Choosing moments to bound the energy of a seven-site cluster with 13 bonds in the Hubbard model

The seven sites have one orbital each, and the 13 bonds are 1–2–3–4–5–6, 1–5, 1–6, 1–7, 2–5, 3–6, 3–7, 4–6 and 4–7. The Hamiltonian is H = −t Σ hᵢⱼ + U Σ nᵢ↑nᵢ↓, where hᵢⱼ = Σσ (c†ᵢσ cⱼσ + h.c.) hops along a bond. Here t = −1 and U = 8, so energies are in units of |t|.

E₀ is the lowest energy of this finite lattice model with six electrons. Which of 10 families of constraints raise a lower bound on it most?

Bounds are rounded outwards (lower ones down, upper ones up). Unless stated otherwise, gaps and percentages come from the printed numbers.

The one-electron levels are −2.524, −2, −0.593, 0, 0.355, 1 and 3.762, so six free electrons close a shell below a gap of 0.593, at a total of −10.23. With the interaction, the best determinant found, with Sᶻ = 1, gives E₀ ≤ −4.144, and a Lanczos vector of spin 0 over 1225 determinants gives E₀ ≤ −4.828. Their difference, 0.684, serves as the correlation energy.

A ground state makes the matrix ⟨A†B⟩ positive semidefinite for A, B in any list of operators, and has ⟨A†(Σnᵢ − 6)⟩ = 0, so the least ⟨H⟩ under these conditions is a lower bound. The first list has 1, cᵢσ, nᵢ, nᵢ↑nᵢ↓, cᵢ↑cᵢ↓, the spins Sᵢ and their adjoints. Averaging over spin rotations and the symmetry (1↔3, 2↔7, 4↔5) leaves 89 unknown moments, and the bound is −10.041. No state has the optimal moments found. They make site 6 empty, single and double with probabilities p₀ = 0.000, p₁ = 1.000 and p₂ = 0.000, for which Cauchy–Schwarz limits √(⟨h₁₆⟩² + ⟨h₃₆⟩² + ⟨h₄₆⟩² + ⟨h₅₆⟩²) to √(8p₁)(√p₀ + √p₂) = 0.00, yet they have √(0.133² + 0.133² + 1.239² + 1.239²) = 1.76.

At site 2 the equations of motion are
  [c₂↑, H] = c₁↑ + c₃↑ + c₅↑ + 8n₂↓c₂↑,
  [n₂↓c₂↑, H] = 8n₂↓c₂↑ + (n₂↓c₁↑ − S⁻₂c₁↓ + c†₁↓c₂↑c₂↓) + (n₂↓c₃↑ − S⁻₂c₃↓ + c†₃↓c₂↑c₂↓) + (n₂↓c₅↑ − S⁻₂c₅↓ + c†₅↓c₂↑c₂↓).
They suggest some of these 10 candidates, each taken together with adjoints, spin-rotated images and i ↔ j:
- Hubbard operators: nᵢ↓cᵢ↑ on the 7 sites
- spin-flip hops: c†ᵢ↑cⱼ↓ on the 13 bonds
- singlet pairs: cᵢ↑cⱼ↓ − cᵢ↓cⱼ↑ on the 13 bonds
- spin-dressed electrons: Sᶻᵢcⱼ↑ + S⁻ᵢcⱼ↓ on the 13 bonds
- charge-dressed electrons: nᵢcⱼ↑ on the 13 bonds
- pair-dressed holes: c†ⱼ↓cᵢ↑cᵢ↓ on the 13 bonds
- exchange operators: Sᵢ·Sⱼ on the 13 bonds
- spin-dressed Hubbard operators: Sᶻᵢ(nⱼ↓ − ½)cⱼ↑ + S⁻ᵢ(nⱼ↑ − ½)cⱼ↓ on the 13 bonds
- distant spin dressings: Sᶻᵢcₖ↑ + S⁻ᵢcₖ↓ on the 8 pairs i, k two bonds apart
- two-site density matrices: ρ ⪰ 0 on the 13 bonds

Each round tries every candidate left. The table gives the share of the remaining gap that it closes, and the best is kept. A row ends when its family is kept. We stop after six rounds. Figures for sets whose bounds aren't printed use unrounded values.

candidate | round 1 | round 2 | round 3 | round 4 | round 5 | round 6
Hubbard operators | 63%
spin-flip hops | 0% | 0% | <0.1% | 0% | 0% | 0%
singlet pairs | 19% | 0% | 0% | 0% | 0% | 0%
spin-dressed electrons | 0% | 53%
charge-dressed electrons | 18% | 14% | 10% | 13% | 11% | 5%
pair-dressed holes | 25% | 4% | 6% | 5% | 3% | 3%
exchange operators | 0% | 0% | <0.1% | 0.3% | 4% | 1%
spin-dressed Hubbard operators | 0% | 16% | 21% | 28%
distant spin dressings | 0% | 24% | 28%
two-site density matrices | 24% | 20% | 0.3% | 0.2% | 12%

round | added | moments | largest block | seconds for the kept set | E₀ ≥ | gap/correlation energy
1 | Hubbard operators | 122 | 8 | 0.04 | −6.764 | 283%
2 | spin-dressed electrons | 382 | 21 | 0.2 | −5.746 | 134%
3 | distant spin dressings | 605 | 29 | 0.4 | −5.488 | 96%
4 | spin-dressed Hubbard operators | 1137 | 42 | 1.6 | −5.306 | 70%
5 | two-site density matrices | 1137 | 42 | 1.8 | −5.247 | 61%
6 | charge-dressed electrons | 1754 | 55 | 3.9 | −5.226 | 58%

The spin-dressed electrons work together with the Hubbard operators: they raise the bound by under 0.001 in round 1, but by 1.018 in round 2. Once the Hubbard operators are in, the gain from pair-dressed holes falls from 1.292 to 0.074. Leaving one family out of the final set multiplies its gap by 5.9 (Hubbard operators), 2.4 (spin-dressed electrons), 1.60 (distant spin dressings), 1.44 (spin-dressed Hubbard operators), 1.07 (two-site density matrices) and 1.05 (charge-dressed electrons).

Here are some uncertified moments of the optima found, beside the symmetry-averaged trial state's. Spin correlations are left out where the energy needn't fix them yet.

moment | round 1 | round 2 | round 6 | trial state
⟨n₁⟩ | 0.841 | 0.845 | 0.850 | 0.903
⟨n₂⟩ | 0.864 | 0.872 | 0.868 | 0.870
⟨n₄⟩ | 0.841 | 0.848 | 0.847 | 0.814
⟨n₆⟩ | 0.907 | 0.870 | 0.870 | 0.826
⟨n₁↑n₁↓⟩ | 0.023 | 0.028 | 0.032 | 0.044
⟨n₂↑n₂↓⟩ | 0.021 | 0.026 | 0.028 | 0.027
⟨n₄↑n₄↓⟩ | 0.021 | 0.027 | 0.032 | 0.032
⟨n₆↑n₆↓⟩ | 0.018 | 0.023 | 0.026 | 0.014
⟨h₁₂⟩ | −0.714 | −0.607 | −0.597 | −0.677
⟨h₁₅⟩ | −0.665 | −0.516 | −0.533 | −0.508
⟨h₁₆⟩ | −0.514 | −0.467 | −0.403 | −0.349
⟨h₁₇⟩ | −0.567 | −0.655 | −0.588 | −0.493
⟨h₂₅⟩ | −0.712 | −0.567 | −0.555 | −0.399
⟨S₁·S₂⟩ | – | −0.117 | −0.122 | −0.229
⟨S₁·S₅⟩ | – | −0.035 | −0.051 | −0.139
⟨S₁·S₆⟩ | – | −0.137 | −0.105 | −0.204
⟨S₁·S₇⟩ | – | −0.210 | −0.161 | −0.110

The mean occupations per one-electron orbital, each rounded on its own, are:

level | round 1 | round 2 | round 6 | trial state
−2.524 | 1.757 | 1.692 | 1.631 | 1.593
−2.000 | 1.625 | 1.600 | 1.562 | 1.578
−0.593 | 1.041 | 0.957 | 1.019 | 0.962
0.000 | 0.821 | 0.789 | 0.814 | 0.926
0.355 | 0.622 | 0.516 | 0.520 | 0.401
1.000 | 0.133 | 0.377 | 0.343 | 0.363
3.762 | 0.000 | 0.068 | 0.111 | 0.177

With the multipliers checked in interval arithmetic, the families kept give −5.226 ≤ E₀ ≤ −4.828. For other values of U, here is the bracket with the first list and Hubbard operators, and the share of it that one more family closes.

U | −8 | −2 | 1 | 2 | 4 | 16
E₀ ≤ | −27.334 | −13.447 | −8.945 | −7.868 | −6.304 | −3.983
E₀ ≥ | −28.397 | −13.819 | −9.147 | −8.493 | −7.651 | −6.071
spin-flip hops | 0% | 0% | 0% | 0% | 0% | 0%
singlet pairs | 0% | 0% | 0% | 0% | 0% | 0%
spin-dressed electrons | 12% | 37% | 79% | 70% | 56% | 54%
charge-dressed electrons | 45% | 46% | 46% | 22% | 13% | 21%
pair-dressed holes | 21% | 27% | 26% | 11% | 6% | 2%
exchange operators | 0% | 0% | 0% | 0% | 0% | 0%
spin-dressed Hubbard operators | 8% | 16% | 28% | 14% | 11% | 27%
distant spin dressings | 6% | 22% | 40% | 32% | 26% | 22%
two-site density matrices | 0.1% | 3% | 2% | 7% | 11% | 32%